The magnetization curve of the spin-2 Heisenberg chain

Each site n ∈ ℤ has a spin Sₙ of length 2 (ħ = 1), and

H = H₀ − h Sᶻ_total, with H₀ = Σₙ Sₙ·Sₙ₊₁.

Bound M, the ground state's Sᶻ per site, for h ≥ 0.

Bounds on energies, M and h are rounded outwards (lower ones down, upper ones up). Widths come from the printed bounds.

Let e(h) be the ground-state energy per site. At h = 4.5, the translates of

K = 0.5 S₁·S₂ + 0.5 S₂·S₃ − Sᶻ₁ − 2.5 Sᶻ₂ − Sᶻ₃

add up to H. The lowest sectors of K begin at −6.835 for total Sᶻ = 1 (18 states), −7.094 for 2 (15), −7.15805 for 3 (10) and −6.890 for 4 (6). The lowest is a root of 8λ³ + 80λ² + 164λ + 9. So e(4.5) ≥ −7.159.

Below, L ≤ e comes in the same way from clusters of up to five spins, with optimized weights. These are separate certificates, which are not printed, and L(4.5) = −6.971 improves on the bound from K. A matrix-product state with ⟨H₀⟩ ≤ ε and magnetization m (both rounded safely) gives e ≤ U = ε − hm, rounded up. Reversing all spins shows that M ≥ 0 for h > 0. A ground state at h is a trial state at h′, so (h′ − h)M ≤ U(h) − L(h′), and the best h′ on each side gives the last column. A cluster certificate proves M = 2 for h > 8.001.

h | ε | m | U | L | proved M
0 | −4.7599 | 0 | −4.7599 | −4.861 | within ±0.21
0.75 | −4.7077 | 0.1237 | −4.8004 | −4.913 | 0 to 0.36
1.5 | −4.5234 | 0.2867 | −4.9534 | −5.069 | 0.06 to 0.53
2.25 | −4.1972 | 0.4604 | −5.2331 | −5.344 | 0.21 to 0.70
3 | −3.7254 | 0.64 | −5.6454 | −5.752 | 0.40 to 0.87
3.75 | −3.1055 | 0.8236 | −6.194 | −6.293 | 0.58 to 1.04
4.5 | −2.3356 | 1.0102 | −6.8815 | −6.971 | 0.78 to 1.21
5.25 | −1.4129 | 1.1995 | −7.7102 | −7.789 | 0.98 to 1.39
6 | −0.3328 | 1.3914 | −8.6812 | −8.749 | 1.18 to 1.57
6.75 | 0.9162 | 1.5873 | −9.798 | −9.852 | 1.39 to 1.74
7.5 | 2.3647 | 1.7905 | −11.064 | −11.10001 | 1.61 to 1.92
8.25 | 4 | 2 | −12.5 | −12.5 | 2

The trial magnetization rises at every step of this grid until it saturates.

At h = 3.75, the rows 3 and 4.5 give (−5.752 + 6.194)/0.75 ≤ M ≤ (−6.194 + 6.971)/0.75. That interval depends on the cluster as follows. The row S₁S₂S₃ beats the −7.159 of K on the same cluster, because K has simple weights in place of the optimal ones.

cluster | L(3) | L(4.5) | M(3.75) | width, as a part of saturation | time
S₁S₂ | −6.50001 | −7.50001 | 0 to 1.75 | 88% | 0.05 s
S₁S₂S₃ | −5.953 | −7.15 | 0.32 to 1.28 | 48% | 0.09 s
S₁…S₄ | −5.801 | −7.024 | 0.52 to 1.11 | 30% | 0.3 s
up to 5 spins | −5.752 | −6.971 | 0.58 to 1.04 | 23% | 1 s

The rounded table can't prove an exactly flat plateau, but it limits how wide one can be. A state of magnetization M has ⟨H₀⟩ ≥ L + hM for every row of the first table. To be a ground state it must lie at or below every trial energy, which is possible only between the fields listed here for chosen values of M.

M | ⟨H₀⟩ ≥ | lowest h | highest h
0 | −4.861 | 0 | (−4.5234 + 4.861)/0.2867 ≤ 1.18
1 | −2.471 | (−2.471 + 3.1055)/(1 − 0.8236) ≥ 3.59 | (−1.4129 + 2.471)/(1.1995 − 1) ≤ 5.31